Two-photon Rabi model with a Kerr term: can a converged truncation be trusted?

A doublet (σz = ±1, σ₊ = σ₋† = |↑⟩⟨↓|) couples to an untruncated oscillator a. In units of a's quantum,
H = a†a + 6σz + 0.0002a†²a² + 0.45(a² + a†²)(σ₊ + σ₋).
Among the states that H connects to |1,↓⟩ (one quantum), the lowest level seems to settle when a few are kept. Is that plateau the sector's ground energy?

Bounds are rounded outwards (lower ones down, upper ones up). Gaps and percentages come from the printed numbers, and the percentage for the plateau is rounded up.

a²σ₊ annihilates |1,↓⟩, and a†²σ₊ and a†²σ₋ alternately generate |1,↓⟩, |3,↑⟩, |5,↓⟩, |7,↑⟩, |9,↓⟩, …. In this chain d(n) = ⟨n|H|n⟩ and β(n) = ⟨n−1|H|n⟩², counting sites from 0.
|4j+1,↓⟩: d(2j) = (4j+1) − 6 + 0.0002(4j+1)(4j) = 0.0032j² + 4.0008j − 5, β(2j) = 0.2025(4j+1)(4j).
|4j+3,↑⟩: d(2j+1) = (4j+3) + 6 + 0.0002(4j+3)(4j+2) = 0.0032j² + 4.004j + 9.0012, β(2j+1) = 0.2025(4j+3)(4j+2).
Thus d = −5, 9.0012, −0.996, 13.0084, 3.0144, 17.022, 7.0312, 21.042, … and β = 0, 1.215, 4.05, 8.505, 14.58, 22.275, 31.59, 42.525, ….

Cut after sites 1, 2, 3, 4, 6 and 8, the chain gives the upper bounds −5.08624699, −5.09271049, −5.09361685, −5.09373258, −5.09375443 and −5.09375508.

Further along, a flat wave of alternating sign has about this energy:
n | (d(n) + d(n+1))/2 | β(n+1) | β(n+2) | mean d minus both √β
2 | 6.0062 | 8.505 | 14.58 | −0.729
4 | 10.0182 | 22.275 | 31.59 | −0.322
10 | 22.0926 | 102.465 | 121.5 | 0.947
20 | 42.3446 | 365.715 | 400.95 | 3.20
40 | 83.3286 | 1378.215 | 1445.85 | 8.18
100 | 210.1206 | 8303.715 | 8468.55 | 27.0
200 | 434.2406 | 32806.215 | 33133.05 | 71.1
400 | 930.4806 | 130411.215 | 131062.05 | 207

For any weight q > 0, a link can lower the energy by at most qψ(n)² + (β/q)ψ(n−1)², by a completed square. So H ≥ diag R, with R(n) = d(n) − q(n) − β(n+1)/q(n+1) and q(0) = 0. The weights q(2j) = 0.6(4j+1) and q(2j+1) = 0.75(4j+3) give, for n ≥ 1,
R(2j) = 0.0032j² + 4.0008j − 5 − 0.6(4j+1) − 0.27(4j+2) = 0.0032j² + 0.5208j − 6.14,
R(2j+1) = 0.0032j² + 4.004j + 9.0012 − 0.75(4j+3) − 0.3375(4j+4) = 0.0032j² − 0.346j + 5.4012.
So the lowest energy is E ≥ R(2) = −5.616.

Now keep up to 8 sites exact. For the tail, q(2j) = 0.5(4j+1) and q(2j+1) = 0.625(4j+3) give, for n ≥ 1,
R(2j) = 0.0032j² + 4.0008j − 5 − 0.5(4j+1) − 0.324(4j+2) = 0.0032j² + 0.7048j − 6.148,
R(2j+1) = 0.0032j² + 4.004j + 9.0012 − 0.625(4j+3) − 0.405(4j+4) = 0.0032j² − 0.116j + 5.5062.
Beyond site 7, R(n) ≥ R(8) = −3.2776 ≥ x = −5.09377, so there the pivots of H − x, eliminated inwards by p(n) = d(n) − x − β(n+1)/p(n+1), are at least q(n). From q(8) = 8.5, rounding down:
p(7): 26.13577 − 55.08/8.5 → 19.65577
p(6): 12.12497 − 42.525/19.65577 → 9.96148
p(5): 22.11577 − 31.59/9.96148 → 18.94455
p(4): 8.10817 − 22.275/18.94455 → 6.93237
p(3): 18.10217 − 14.58/6.93237 → 15.99899
p(2): 4.09777 − 8.505/15.99899 → 3.56617
p(1): 14.09497 − 4.05/3.56617 → 12.95929
p(0): 0.09377 − 1.215/12.95929 → 0.00001
All are positive, so E ≥ −5.09377. Each row below is a separate certificate, whose pivots keep more digits than the worked ones. With S = d(0) − E ≈ 0.0938:
last site kept | lower (pivots) | upper (chain cut there) | gap/S | time
1 | −5.44 (tail) | −5.08 | 3.8 | 3 ms
2 | −5.0994 | −5.0927 | 0.071 | 2 ms
3 | −5.09385 | −5.09361 | 0.0026 | 3 ms
4 | −5.093828 | −5.093732 | 0.0010 | 3 ms
6 | −5.0937568 | −5.0937544 | 2.6e-5 | 4 ms
7 | −5.09375522 | −5.09375498 | 2.6e-6 | 3 ms
(tail): set by the least R further out.

So the plateau is the lowest level, to within 0.0002% of S. The last trial state peaks on site 0, |1,↓⟩, with ⟨a†a⟩ ≈ 1.02 and ⟨σz⟩ ≈ −0.986 (uncertified). The first bound is short by 557% of S.